An electron in a fourfold-symmetric island with 21 facets

In nm, the crystal is cut out by z ≥ 0, x ≤ 2, x + y ≤ 3, 2x + z ≤ 5, x + 2z ≤ 5 and x + y + 3z ≤ 7, with their images under x → −x, y → −y and x ↔ y. Bound the lowest eigenvalue λ of the continuum −∇² with hard walls, and the confinement energy 38.1λ/m meV for an effective mass of m = 0.04 electron masses.

Bounds are rounded outwards (lower ones down, upper ones up). Gaps, percentages and energies in meV come from the printed bounds.

facet | copies | corners | area | distance from (0, 0, 1) | copies×area/distance
z = 0 | 1 | (−2, −1, 0), (−1, −2, 0), (1, −2, 0), (2, −1, 0), (2, 1, 0), (1, 2, 0), (−1, 2, 0), (−2, 1, 0) | 14 | 1 | 14
x = 2 | 4 | (2, −1, 0), (2, 1, 0), (2, 1, 1), (2, −1, 1) | 2 | 2 | 4
x + y = 3 | 4 | (2, 1, 0), (1, 2, 0), (1, 2, 1), (7/6, 11/6, 4/3), (11/6, 7/6, 4/3), (2, 1, 1) | 23√2/18 | 3√2/2 | 92/27
2x + z = 5 | 4 | (2, −1, 1), (2, 1, 1), (11/6, 7/6, 4/3), (5/3, 1/3, 5/3), (5/3, −1/3, 5/3), (11/6, −7/6, 4/3) | 11√5/18 | 4√5/5 | 55/18
x + 2z = 5 | 4 | (5/3, −1/3, 5/3), (5/3, 1/3, 5/3), (1, 0, 2) | √5/9 | 3√5/5 | 20/27
x + y + 3z = 7 | 4 | (0, 0, 7/3), (1, 0, 2), (5/3, 1/3, 5/3), (11/6, 7/6, 4/3), (7/6, 11/6, 4/3), (1/3, 5/3, 5/3), (0, 1, 2) | 8√11/9 | 4√11/11 | 88/9

The volume is 14/3 + 16/3 + 46/9 + 88/27 + 4/9 + 128/27 = 212/9, and a ball of that volume has a lower level (Faber–Krahn), so λ ≥ 3.121. A trial state that is constant on scaled copies of the surface gives λ ≤ π²Σ(area/distance)/(3×volume) ≈ π²×34.981/(3×23.556), at most 4.886.

The section at height z has the area S = 14 for 0 ≤ z ≤ 1, 17 − 2z − z² for 1 ≤ z ≤ 4/3, 17 + 6z − 7z² for 4/3 ≤ z ≤ 5/3, 82 − 68z + 14z² for 5/3 ≤ z ≤ 2 and 98 − 84z + 18z² for 2 ≤ z ≤ 7/3. By Faber–Krahn in the plane it costs at least V = (2.4048255…)²π/S, so the lowest level of −f″ + Vf is a lower bound. With each slab's least V, integrate −f″ + Vf = 3.5f downwards from f(7/3) = 0:

down to z | largest S | V ≥ | −f′/f
2.3 | 0.02000 | 908 | 39
2.2 | 0.3200 | 56.7 | 10.1
2.1 | 0.9800 | 18.5 | 5.87
2 | 2.000 | 9.08 | 4.07
1.9 | 3.340 | 5.43 | 3.04
1.8 | 4.960 | 3.66 | 2.34
1.7 | 6.860 | 2.64 | 1.83
1.6 | 8.680 | 2.09 | 1.42
1.5 | 10.25 | 1.77 | 1.09
1.4 | 11.68 | 1.55 | 0.808
1.3 | 12.71 | 1.42 | 0.553
1.2 | 13.16 | 1.38 | 0.322
1.1 | 13.59 | 1.33 | 0.10
1 | 14.00 | 1.29 | −0.121
0.9 | 14.00 | 1.29 | −0.348
0.8 | 14.00 | 1.29 | −0.592
0.7 | 14.00 | 1.29 | −0.866
0.6 | 14.00 | 1.29 | −1.19
0.5 | 14.00 | 1.29 | −1.61
0.4 | 14.00 | 1.29 | −2.19
0.3 | 14.00 | 1.29 | −3.09
0.2 | 14.00 | 1.29 | −4.81
0.1 | 14.00 | 1.29 | −9.75
0 | 14.00 | 1.29 | −557

With no node, λ ≥ 3.5. Among states even under x → −x and y → −y, Liu's Crouzeix–Raviart bound (10360 faces) puts the first two levels above 3.72 and 7.81. Given the second, Lehmann–Goerisch turns each Ritz upper bound into a lower one, here with polynomials on 116 tetrahedra:

degree | functions | lower | upper | gap/upper | time
2 | 138 | 4.01 | 4.18 | 4.1% | 30 ms
3 | 482 | 4.0904 | 4.0964 | 0.15% | 80 ms
4 | 1164 | 4.0929 | 4.0946 | 0.042% | 0.2 s
6 | 4006 | 4.09375 | 4.09404 | 0.0071% | 1.1 s

With 4.09375 ≤ λ ≤ 4.09404, the energy is 3899.29 to 3899.58 meV, of which Faber–Krahn proves 76% and the slices 85%. The lowest level that is odd under x → −x lies in [6.5337, 6.5373], by the same method, so it is 2323.7 to 2327.5 meV higher.